Ground-state phase diagram of the Ising model on the stretched triangular lattice

The infinite stretched triangular lattice consists of the integer points (x, y) with x + y even, with metric R² = x² + 5y². Each site has a spin σ = ±1, and H = Σ J σᵢσⱼ, counting each pair once, with couplings labelled by symmetry class.

class | R² | example | pairs per site
1 | 4 | (0,0) to (2,0) | 1
2 | 6 | (0,0) to (1,1) | 2
3 | 14 | (0,0) to (3,1) | 2
6 | 24 | (0,0) to (2,2) | 2

Bound the ground-state energy per site, E₀, for all real J₁, J₂, J₃ and J₆.

With spatial averages C = ⟨σᵢσⱼ⟩, the energy per site is E = J₁C₁ + 2J₂C₂ + 2J₃C₃ + 2J₆C₆. An inequality that holds in every state of a small cluster can be averaged over all the cluster's symmetry images. That makes it a linear constraint on these moments in any configuration, periodic or not. Below, a, b, c, … are the values on a cluster's sites, in order, and brackets give the classes of their pairs.

On the triangle a (−2,0), b (0,0), c (1,1) [ab in class 1; bc in 2; ac in 3], ⟨(a−b+c)²⟩ = 3 − 2C₁ − 2C₂ + 2C₃ ≥ 1, as the sum is odd, so L₁ = 1 − C₁ − C₂ + C₃ ≥ 0.
On the sites of L₁, (b+c−a)² ≥ 1 gives L₂ = 1 − C₁ + C₂ − C₃ ≥ 0.
On the straight row a (0,0), b (1,1), c (2,2) [ab, bc in 2; ac in 6], (a−b+c)² ≥ 1 gives L₃ = 1 − 2C₂ + C₆ ≥ 0.
On (1,−1), (0,0), (3,1) [ab in 2; bc in 3; ac in 6], (a−b+c)² ≥ 1 gives L₄ = 1 − C₂ − C₃ + C₆ ≥ 0.
On the sites of L₄, (b+c−a)² ≥ 1 gives L₅ = 1 − C₂ + C₃ − C₆ ≥ 0.
On the sites of L₄, (a+b−c)² ≥ 1 gives L₆ = 1 + C₂ − C₃ − C₆ ≥ 0.
On the sites of L₄, (a+b+c)² ≥ 1 gives L₇ = 1 + C₂ + C₃ + C₆ ≥ 0.
On the sites of L₃, (a+b+c)² ≥ 1 gives L₈ = 1 + 2C₂ + C₆ ≥ 0.
On (0,0), (2,0), (1,1) [ab in 1; ac, bc in 2], (a+b−c)² ≥ 1 gives L₉ = 1 + C₁ − 2C₂ ≥ 0.
On the sites of L₁, (a+b−c)² ≥ 1 gives L₁₀ = 1 + C₁ − C₂ − C₃ ≥ 0.
On the sites of L₁, (a+b+c)² ≥ 1 gives L₁₁ = 1 + C₁ + C₂ + C₃ ≥ 0.
On the sites of L₉, (a+b+c)² ≥ 1 gives L₁₂ = 1 + C₁ + 2C₂ ≥ 0.

These enclose a polytope with 7 vertices. As E is linear, its least value at a vertex bounds E₀ from below.

vertex | k with Lₖ = 0 | C₁ | C₂ | C₃ | C₆ | E
I | 1, 2, 3, 4, 5, 6, 9, 10 | 1 | 1 | 1 | 1 | J₁ + 2J₂ + 2J₃ + 2J₆
II | 1, 2, 5, 6, 7, 8, 11, 12 | 1 | −1 | −1 | 1 | J₁ − 2J₂ − 2J₃ + 2J₆
III | 5, 6, 9, 10, 11, 12 | −1 | 0 | 0 | 1 | 2J₆ − J₁
IV | 2, 4, 6, 8, 10, 12 | −1/3 | −1/3 | 1 | −1/3 | (6J₃ − J₁ − 2J₂ − 2J₆)/3
V | 1, 2, 3, 4, 7, 8 | 1 | 0 | 0 | −1 | J₁ − 2J₆
VI | 3, 4, 7, 8, 9, 10, 11, 12 | −1 | 0 | 0 | −1 | −J₁ − 2J₆
VII | 1, 3, 5, 7, 9, 11 | −1/3 | 1/3 | −1 | −1/3 | (2J₂ − J₁ − 6J₃ − 2J₆)/3

Periodic structures realize these:
I: σ = +1 everywhere.
II: σ = −1 only where x ≡ 0 mod 2 (2-site cell).
III: σ = −1 only where x − y ≡ 0 mod 4 (2-site cell).
IV: σ = −1 only where x ≡ 0 mod 3 (3-site cell).
V: σ = −1 only where y ≡ 0, 1 mod 4 (4-site cell).
VI: σ = −1 only where x ≡ 0, 1 mod 4 (4-site cell).
VII: σ = −1 only where x ≡ 0, 1, 2 mod 6 (6-site cell).

As all 7 are realized, the bound is always exact. A realized vertex is a ground state wherever no adjacent vertex (in brackets) is lower, for example:
V: J₂ + J₃ + 2J₆ ≥ 0 (I), 2J₆ ≥ J₂ + J₃ (II), 3J₃ + 2J₆ ≥ 2J₁ + J₂ (IV), J₁ ≤ 0 (VI), J₂ + 2J₆ ≥ 2J₁ + 3J₃ (VII).
VI: J₁ + J₂ + J₃ + 2J₆ ≥ 0 (I), J₁ + 2J₆ ≥ J₂ + J₃ (II), J₆ ≥ 0 (III), J₁ + 3J₃ + 2J₆ ≥ J₂ (IV), J₁ ≥ 0 (V), J₁ + J₂ + 2J₆ ≥ 3J₃ (VII).
VII: J₁ + J₂ + 3J₃ + 2J₆ ≥ 0 (I), J₁ + 2J₆ ≥ 2J₂ (II), 3J₃ + 4J₆ ≥ J₁ + J₂ (III), 2J₁ + 3J₃ ≥ J₂ + 2J₆ (V), 3J₃ ≥ J₁ + J₂ + 2J₆ (VI).

The last table starts from the box in which each moment has its own range, and admits the Lₖ by cluster size. It counts the region's vertices and those that a structure realizes. The searches whose results were kept took 0.3 s.

inequalities | vertices | realized | relative volume
none | 16 | 2 | 9.00
up to 3 sites | 7 | 7 | 1.00